Lower bounds from spin-reflection positivity for dodecahexaene in the Hubbard model

The molecule is C₁₂H₁₄, with the SMILES C=CC=CC=CC=CC=CC=C. Its 12 carbons, numbered in that order, have one π orbital each, and the 11 bonds are 1–2–…–12. The Hamiltonian is H = −t Σ hᵢⱼ + U Σ nᵢ↑nᵢ↓, where hᵢⱼ = Σσ (c†ᵢσ cⱼσ + h.c.) hops along a bond. Here t = 1 and U = 1.5, so energies are in units of t.

E(M) is the lowest energy of this finite lattice model with 12 π electrons and Sᶻ = M, that is, with total spin at least M. We certify these energies and the spin gap.

Bounds are rounded outwards (lower ones down, upper ones up), unless marked ≈. Differences and percentages come from the printed numbers, and errors marked < are rounded up.

Atoms 1, 3, 5, 7, 9 and 11 form one sublattice, against six in the other, and we start from half the difference, M = 0. Exchange particles and holes for the down spins, with a sign on one sublattice. A state becomes a 924×924 matrix W, indexed by the occupations a of six up electrons and b of six down holes. H acts as L(W) = TW + WT + D∘W, where T is the spinless hopping, ∘ multiplies entries, and D(a, b) = 9 − 1.5a·b. The cross term is minus a Gram matrix.

Replacing a Hermitian W by |W| can't raise that term and changes no other, so some lowest state has W₀ ⪰ 0 (Lieb). If W ≻ 0 and L(W) ⪰ eW, then E(0) tr(W₀W) = tr(W₀L(W)) ≥ e tr(W₀W). This matrix form of Barta's bound needs only 924×924 factorizations for 853,776 amplitudes. The Hückel levels are ±1.942, ±1.771, ±1.497, ±1.136, ±0.709 and ±0.241. W = 1 has L(W) = 2T, so the lowest six give e ≈ 2×(−7.296) = −14.592. The best determinant found gives −10.09941 and a converged Lanczos vector −10.65339. Errors below are measured from the latter, as shares of the correlation energy between the two, 0.55398.

The matrix exp(−βT) is a projected spin-density-wave state, and multiplying its entries by exp(−gD), a Gutzwiller factor, keeps it positive. With tr W² = 1 and δ = 10⁻⁷ added to the diagonal, the largest e and the Rayleigh quotient bracket E(0) (a dash is below −100):

β | g = 0 | g = 0.05 | g = 0.1 | g = 0.2 | g = 0.3
0.3 | [−12.4, −5.9] | [−12.5, −5.5] | [−12.6, −5.2] | [−12.8, −4.6] | [−13.0, −4.1]
0.5 | [−11.58, −8.1] | [−11.7, −7.8] | [−11.9, −7.5] | [−12.1, −6.9] | [−12.3, −6.2]
0.7 | [−11.7, −9.2] | [−11.25, −9.1] | [−11.36, −8.9] | [−11.60, −8.4] | [−11.9, −7.7]
1.5 | [–, −10.19] | [−41, −10.33] | [−19.6, −10.40] | [−10.92, −10.36] | [−11.15, −10.09]
3 | [–, −10.15] | [−58, −10.36] | [−31, −10.50] | [−21, −10.610] | [−18.4, −10.47]
10 | [–, −10.09] | [–, −10.30] | [−84, −10.46] | [−48, −10.581] | [−36, −10.47]

The best lower bound here, at β = 1.5 and g = 0.2, errs by 48%, and the best upper bound, at β = 3 and g = 0.2, by 7.8%. The latter state's own lower bound is worse than that of W = 1. Lanczos vectors grown from W = 1 needn't be positive, so δ is tuned for their lower bounds.

steps | least eigenvalue of W | δ | E(0) ≥ | error | E(0) ≤ | error
4 | −0.04 | 0.1 | −12.52 | 337% | −8.123 | 457%
8 | −0.01 | 0.03 | −11.14 | 88% | −10.346 | 55%
12 | −0.01 | 0.1 | −12.01 | 245% | −10.619 | 6.2%
16 | −0.001 | 0.01 | −11.96 | 236% | −10.6506 | 0.50%
24 | −7×10⁻⁵ | 0.001 | −10.97 | 57% | −10.65338 | 0.0018%
32 | −2×10⁻⁶ | 3×10⁻⁵ | −10.6583 | 0.89% | −10.65339 | <0.002%

After 73 Lanczos steps, W's eigenvalues begin 0.921, 0.231, 0.167, 0.132 and 0.111, and 62 of the 924 are below 10⁻⁷. With δ = 10⁻⁷ it proves −10.65342 ≤ E(0) ≤ −10.65339, in 8.3 s. Other sectors go the same way.

M | size of W | free electrons | E(M) ≥ | E(M) ≤ | E(M) − E(M − 1)
0 | 924 | −14.592 | −10.6535 | −10.6533 | –
1 | 792 | −14.110 | −10.2998 | −10.2997 | [0.3535, 0.3538]
2 | 495 | −12.692 | −9.2212 | −9.2211 | [1.0785, 1.0787]
3 | 220 | −10.420 | −7.5059 | −7.5058 | [1.7152, 1.7154]
4 | 66 | −7.426 | −5.2869 | −5.2868 | [2.2189, 2.2191]
5 | 12 | −3.884 | −2.7288 | −2.7287 | [2.5580, 2.5582]
6 | 1 | 0.000 | 0.0000 | 0.0000 | [2.7287, 2.7288]

So the ground state is a singlet, and the lowest state of higher spin is 0.3535 to 0.3538 above it, against 0.482 for free electrons.